Temple and Schur bounds for Mn₄ as a butterfly

Site 1 is Mn³⁺ (s = 2); sites 2, 3, 4 are Mn²⁺ (s = 5/2). H = Σ J Sᵢ·Sⱼ over 5 bonds (model values, cm⁻¹):
J = 11 on 1–2
J = 5 on 2–3
J = 4 on 2–4
J = −2 on 1–3, 1–4
Bound E(S), the lowest energy of total spin S, and find the ground state's spin.

Bounds are rounded outwards (lower ones down, upper ones up), and the squared elements w and the terms of Schur's sum are rounded up. Errors and differences come from the printed numbers.

With S(…) summing spins, H is H₀ = −2 S₁·S(3,4) + 5 S(1,3,4)·S₂ plus V = 6 S₁·S₂ − S₂·S₄. If S(3,4) and S(1,3,4) have spins a and b, H₀ has Kambe's levels ε = a(a+1) − 3.5 b(b+1) + 2.5 S(S+1) − 15.875. Piece by piece,
  6 S₁·S₂ ≥ −6×2×(5/2 + 1) = −42
  −S₂·S₄ ≥ −(5/2)×(5/2) = −6.25
So V ≥ −42 − 6.25 = −48.25.

By Weyl, a sector's nth level is at least its nth ε − 48.25; ρ is this bound for n = 2. Its first Kambe state has ⟨H⟩ = η ≥ E, where each bond of V adds J × projection factors × the dot product of the groups it joins. V's squared elements w to other states follow from 6j symbols, and only nonzero ones are listed. Temple gives E ≥ η − Σw/(ρ − η) if η < ρ. The Schur complement gives E ≥ L if L < ρ and Σ w/(ε − 48.25 − L) ≤ η − L.

S = 9/2, 20 multiplets: (a, b) = (5, 7) at ε = −120, (4, 6) at −81, (5, 6) at −71, (3, 5) at −47, …
  η = −120 + 6×(2/7)×(−20) − 1×(5/14)×(−20) = −1030/7, between −147.1429 and −147.1428, and ρ = −129.25.
  To (4, 6) at −81: w < 2.318
  To (5, 6) at −71: w = (2×6 + 1)²×3375/5096 < 111.93
  Temple: E ≥ −147.1429 − 114.248/17.8928 ≥ −153.53.
  Schur: L = −150.8 works, as 2.318/21.55 + 111.93/31.55 ≤ 0.1076 + 3.5478 = 3.6554 ≤ 3.6571.

S = 7/2, 22 multiplets: (a, b) = (4, 6) at ε = −103.5, (5, 6) at −93.5, (3, 5) at −69.5, (4, 5) at −61.5, …
  η = −103.5 + 6×(1/3)×(−35/2) − 1×(1/3)×(−35/2) = −398/3, between −132.667 and −132.666, and ρ = −141.75.
  To (5, 6) at −93.5: w < 0.6077
  To (3, 5) at −69.5: w < 3.83
  To (4, 5) at −61.5: w = (2×6 + 1)²×455/792 < 97.09
  To (5, 5) at −51.5: w < 0.003683
  Temple fails, as η ≥ ρ.
  Schur: L = −141.86 works, as 0.6077/0.11 + 3.83/24.11 + 97.09/32.11 + 0.003683/42.11 ≤ 5.525 + 0.159 + 3.024 + 0.001 = 8.709 ≤ 9.193.

S = 5/2, 21 multiplets: (a, b) = (3, 5) at ε = −87, (4, 5) at −79, (5, 5) at −69, (2, 4) at −58, …
  η = −87 + 6×(2/5)×(−15) − 1×(3/10)×(−15) = −118.5, and ρ = −127.25.
  To (4, 5) at −79: w < 1.667
  To (2, 4) at −58: w < 4.42
  To (3, 4) at −52: w = (2×6 + 1)²×11/24 < 77.46
  To (4, 4) at −44: w < 0.01323
  Temple fails, as η ≥ ρ.
  Schur: L = −127.53 works, as 1.667/0.28 + 4.42/21.28 + 77.46/27.28 + 0.01323/35.28 ≤ 5.954 + 0.208 + 2.84 + 0.001 = 9.003 ≤ 9.03.

S = 11/2, 15 multiplets: (a, b) = (5, 7) at ε = −92.5, (4, 6) at −53.5, (5, 6) at −43.5, (3, 5) at −19.5, …
  η = −92.5 + 6×(2/7)×(−29/2) − 1×(5/14)×(−29/2) = −3141/28, between −112.179 and −112.178, and ρ = −101.75.
  To (4, 6) at −53.5: w < 4.396
  To (5, 6) at −43.5: w = (2×6 + 1)²×800/637 < 212.3
  Temple: E ≥ −112.179 − 216.696/10.428 ≥ −132.96.
  Schur: L = −119.95 works, as 4.396/18.2 + 212.3/28.2 ≤ 0.242 + 7.529 = 7.771 ≤ 7.771.

Diagonalization certifies −148.9737 ≤ E(9/2) ≤ −148.9736. Errors from that upper end, relative to η − E ≈ −147.1428 + 148.9736 = 1.8308, with Schur and Ritz keeping the lowest Kambe states exactly:
  Weyl: ≥ −168.25 (1053%)
  Temple: ≥ −153.53 (249%)
  1 state: ≥ −150.8 (99.8%), ≤ −147.1428 (100%)
  2 states: ≥ −150.77 (98.1%), ≤ −147.19 (97.4%)
  3 states: ≥ −149.029 (3.0%), ≤ −148.887 (4.7%)
  5 states: ≥ −149.025 (2.8%), ≤ −148.894 (4.3%)
  9 states: ≥ −148.9748 (0.066%), ≤ −148.9711 (0.14%)
Second-order perturbation theory, −147.1428 − 2.318/39 − 111.93/49 ≈ −149.49, is too low by 28% of η − E.

For other spins Weyl gives E(3/2) ≥ −118.75 from (2, 4), E(13/2) ≥ −108.25 from (5, 7), E(1/2) ≥ −102.25 from (1, 3), and no less for the rest. So S = 9/2 is lowest, by between −141.86 + 148.9736 = 7.1136 and −132.666 + 148.9737 = 16.3077 cm⁻¹.